Glauber dynamics of the Ising ferromagnet in a field on the tetragonal lattice

Every site of the tetragonal lattice (each site has 4 in-plane bonds and 2 interlayer bonds) has a spin + or −. A configuration's weight has a factor 6/5 per in-plane bond with equal spins, 5/2 per interlayer bond with equal spins and 3 per +. At rate 1 each site is redrawn given the rest. Bound the generator's least nonzero decay rate Δ, for all large periodic systems whose sides are multiples of 6 cells.

All bounds and ranges are rounded outwards (lower limits down, upper ones up). The percentage width comes from the printed bounds.

Dobrushin's bound. A one-site difference between two coupled copies heals at rate 1. It spreads to a neighbour no faster than its influence, the total variation by which it changes that neighbour's law. So Δ ≥ 1 − Σ influence. Throughout, outside neighbours are treated as independent, even if shared or adjacent, which only adds cases. A site's law, as one neighbour (the partner) changes, with one row for each value of its odds:
other neighbours | odds +:− without the partner | P(+) if the partner is +, − | influence (decimals rounded up)
in-plane bond (largest only):
in-plane +++, interlayer +− | 648:125 | 3888/4513, 108/133 | 0.0495
in-plane +++, interlayer −− | 2592:3125 | 15552/31177, 432/1057 | 0.0902
in-plane ++−, interlayer +− | 18:5 | 108/133, 3/4 | 33/532
in-plane ++−, interlayer −− | 72:125 | 432/1057, 12/37 | 0.0844
in-plane +−−, interlayer +− | 5:2 | 3/4, 25/37 | 11/148
in-plane +−−, interlayer −− | 2:5 | 12/37, 1/4 | 11/148
in-plane −−−, interlayer +− | 125:72 | 25/37, 625/1057 | 0.0844
in-plane −−−, interlayer −− | 5:18 | 1/4, 25/133 | 33/532
interlayer bond (largest only):
in-plane ++++, interlayer − | 7776:3125 | 3888/4513, 15552/31177 | 0.3627
in-plane +++−, interlayer − | 216:125 | 108/133, 432/1057 | 0.4034
in-plane ++−−, interlayer + | 15:2 | 75/79, 3/4 | 63/316
in-plane ++−−, interlayer − | 6:5 | 3/4, 12/37 | 63/148
in-plane +−−−, interlayer + | 125:24 | 625/673, 25/37 | 0.2531
in-plane +−−−, interlayer − | 5:6 | 25/37, 1/4 | 63/148
in-plane −−−−, interlayer + | 3125:864 | 15625/17353, 625/1057 | 0.3092
in-plane −−−−, interlayer − | 125:216 | 625/1057, 25/133 | 0.4034
With the largest influences rounded up, 1 − (4·0.0902 + 2·63/148) is about −0.21, so it fails.

Pairs. Minus the generator is a sum H of projectors hₓ = 1 − (conditional average over site x), which commute unless adjacent, so H² ≥ H + Σ{h,h′} over bonds. Also {h,h′} ≥ −c(h + h′), with c the two sites' maximal correlation given the rest. The largest distinct values:
bond | their odds without each other | joint weights | c²
in-plane | 2592:3125, 2592:3125 | [[6718464,6750000], [6750000,9765625]] | 0.00812
interlayer | 6:5, 6:5 | [[36,12], [12,25]] | 756²/(48·37·48·37) = 3969/21904
So the largest c on each bond equals the largest influence, and this gains nothing on Dobrushin.

The coefficient of h may depend on the other sites, which h leaves alone. An exact check shows {h,h′} + ah + a′h′ ≥ 0 with these a, listed by the site's odds without its partner, for partner +, −:
interlayer bond: 1944:125 → 0.396, 0.008; 7776:3125 → 0.654, 0.154; 3125:864 → 0.449, 0.165; 54:5 → 0.436, 0.03; 216:125 → 0.648, 0.206; 125:24 → 0.421, 0.113; 125:216 → 0.611, 0.377; 15:2 → 0.431, 0.067; 6:5 → 0.612, 0.264; 5:6 → 0.597, 0.318
in-plane bond: 162:5 → 0.032, −0.001; 648:125 → 0.064, 0.016; 2592:3125 → 0.153, 0.044; 3125:288 → 0.053, 0.005; 45:2 → 0.016, 0.006; 72:125 → 0.154, 0.047; 125:8 → 0.022, 0.008; 125:72 → 0.118, 0.036; 18:5 → 0.075, 0.024; 5:2 → 0.095, 0.03; 5:18 → 0.139, 0.041; 2:5 → 0.148, 0.048
Over its bonds, a site's a add up, for example, to 0.03 + 0.648 + 0.016 + 3·0.075 = 0.919 amid in-plane +++−, interlayer +−; 0.067 + 0.612 + 2·0.024 + 2·0.095 = 0.917 amid in-plane ++−−, interlayer +−; 2·0.206 + 0.044 + 3·0.154 = 0.918 amid in-plane +++−, interlayer −−; 2·0.264 + 2·0.047 + 2·0.148 = 0.918 amid in-plane ++−−, interlayer −−; 0.113 + 0.597 + 0.118 + 3·0.03 = 0.918 amid in-plane +−−−, interlayer +−; 2·0.318 + 0.139 + 3·0.048 = 0.919 amid in-plane +−−−, interlayer −−; 0.165 + 0.611 + 4·0.036 = 0.92 amid in-plane −−−−, interlayer +−. The largest possible sum is 0.92, so Δ ≥ 0.08.

Clusters. A semidefinite program shares the products in H² among the bonds and the connected sets of k sites, so that each set's Σb{h,h′} + Σah is ≥ 0 for every boundary. Then Δ ≥ 1 − Σa, summed over the sets that contain a site.
k | shapes | boundary cases | Δ ≥ (each a constant) | Δ ≥ (each a depends on the neighbours) | unknowns in the latter | seconds
2 | 2 | 133 | fails (≈ −0.21) | 0.0843 | 44 | 0.07
3 | 3 | 2070 | fails (≈ −0.11) | 0.237 | 213 | 4
Without the positive products of non-neighbours, k = 3 gives 0.112.

Upper bound. Δ ≤ ⟨H²⟩/⟨H⟩ for any test function. Take Σεₓuₓ, with u = 1, −1 on +, − and ε of one sign. With dₓ = hₓuₓ, the ratio is 1 + 2Σ_bonds Re(ε*ε′)⟨dd′⟩/Σ_sites |ε|²⟨d²⟩. Each average lies between its extremes over all boundary conditions of a surrounding patch:
patch | ⟨d²⟩ | ⟨dd′⟩ in-plane | ⟨dd′⟩ interlayer | Δ ≤
12 sites (0.04 s) | 0.125 to 0.629 | −0.0394 to −0.0016 | −0.191 to −0.016 | 0.939
14 sites (0.05 s) | 0.125 to 0.596 | −0.0365 to −0.0016 | −0.186 to −0.016 | 0.936
20 sites (1 s) | 0.127 to 0.463 | −0.0271 to −0.0017 | −0.147 to −0.016 | 0.917
Per cell, the last is 1 + (−4·0.0017 − 2·0.016)/(0.463). So 0.237 ≤ Δ ≤ 0.917, a width of 74% of the upper bound.